Random springs in a harmonic edge-centred honeycomb lattice: the zero-point energy

Atoms of mass 1 (A) and 2 (B) on the infinite edge-centred honeycomb lattice (A sites at the corners of hexagons and B sites on their edges) have one displacement x each. An A site (2/5 of all) has 3 neighbours, and a B site has 2 neighbours. A bond costs ½K(x_i − x_j)², with K = 1, and each site has a tether ½x². Independently, with probability 1/2, each bond has its stiffness multiplied by 4.
Bound the quantum ground-state energy per atom, e, with ħ = 1.

Bounds and ranges, including those in percent, are rounded outwards (lower ends down, upper ends up). Gaps and other percentages come from the printed bounds.

Let ξ = 1 or 4 be the factor on a bond's stiffness, so that ξ_k = ⟨ξᵏ⟩ = 5/2, 17/2, 65/2, 257/2. With D the force-constant matrix in mass-weighted coordinates, e = ½ tr √D per atom. This is 0.745955 to 0.745956 if every ξ = 1, and 1.287916 to 1.287917 if every ξ = 4. It is jointly concave in the ξ's and, as a trace norm, jointly convex in their square roots. By Jensen's inequality, the uniform crystal with ξ = 5/2 gives e ≤ 1.0538, and that with ξ = 9/4 = ⟨√ξ⟩² gives e ≥ 1.0093. Raising one ξ lowers D^(−1/2), and with it the slope of e in any other, so e is also concave in the probability. Two pure domains thus give e ≥ 1/2 × 0.745955 + 1/2 × 1.287916 ≥ 1.0169.

At most μ₀ = 1 mode per atom can have ω > 0. The moments μ_k = tr Dᵏ per atom are sums over closed walks on the springs. Staying on one has the weight K(1/m_i + 1/m_j), and stepping to another at the same atom ±K/m (a tether is a spring with one end fixed). Using one bond j times brings a factor ξ_j:
μ₁ = 0.7 + 1.8ξ₁ = 5.2
μ₂ = 0.55 + 3ξ₁ + 2.7ξ₂ + 2.7ξ₁² = 383/8
μ₃ = 0.475 + 4.05ξ₁ + (27/4)ξ₂ + 7.65ξ₁² + 4.05ξ₃ + 12.15ξ₁ξ₂ + 2.4ξ₁³ = 543.1
μ₄ = 7/16 + 5.1ξ₁ + 11.85ξ₂ + 14.85ξ₁² + (27/2)ξ₃ + 44.1ξ₁ξ₂ + 9.6ξ₁³ + 6.075ξ₄ + 24.3ξ₁ξ₃ + (117/8)ξ₂² + 21.6ξ₁²ξ₂ = 6691.76875

Now 2e sums ω over the modes, and μ_k sums ω²ᵏ. By Hölder's inequality, e ≤ ½√(μ₀μ₁) ≤ 1.1402 and e ≥ ½√(μ₁³/μ₂) ≥ 0.8568. Polynomials that are nonnegative for ω ≥ 0 and have no odd power beyond ω, summed over the modes, do better:
(ω − 1.5)²(ω − 3.5)²(ω² + 10ω + 30.25) = ω⁶ − 34.25ω⁴ + 576.4375ω² − 1312.5ω + 833.765625 ≥ 0, so 2625e ≤ 833.765625μ₀ + 576.4375μ₁ − 34.25μ₂ + μ₃, or e ≤ 1.0418.
ω(ω − 2)²(ω − 4)²(11ω³ + 132ω² + 556ω + 864) = 11ω⁸ − 456ω⁶ + 6576ω⁴ − 47360ω² + 55296ω ≥ 0, so 110592e ≥ 47360μ₁ − 6576μ₂ + 456μ₃ − 11μ₄, or e ≥ 0.9538.

Such polynomials with n double roots need the moments up to μ_2n, and the best roots are Gauss nodes. The moments are exact, from an expansion in the fluctuations of ξ with the listed number of terms.
n | μ_2n/μ_(2n−1) | terms | e ≥ | e ≤ | gap/upper bound | seconds from n − 1 to n
2 | 12.3 | 79 | 0.9721 | 1.0417 | 6.7% | 0.002
3 | 13.3 | 300 | 1.0095 | 1.0321 | 2.2% | 0.002
4 | 14.0 | 1078 | 1.0204 | 1.0296 | 0.89% | 0.004
5 | 14.4 | 3740 | 1.02610 | 1.02888 | 0.27% | 0.01
6 | 14.7 | 12739 | 1.02733 | 1.02873 | 0.14% | 0.03
8 | 15.1 | 143517 | 1.028404 | 1.028628 | 0.022% | 0.6
10 | 15.3 | 1589636 | 1.028581 | 1.028617 | 0.0035% | 10
In all, 1.028581 ≤ e ≤ 1.028617.

The random mixture lies 1.145% to 1.149% above two pure domains. At other probabilities, with n = 9:
probability | μ₁ | μ₂ | e ≥ | e ≤ | excess over domains
0.1 | 3.04 | 15.763 | 0.804188 | 0.804235 | 0.504% to 0.511%
0.25 | 3.85 | 26.89375 | 0.889967 | 0.890044 | 0.966% to 0.976%
0.75 | 6.55 | 71.89375 | 1.161274 | 1.161363 | 0.767% to 0.776%
0.9 | 7.36 | 87.763 | 1.237990 | 1.238062 | 0.346% to 0.352%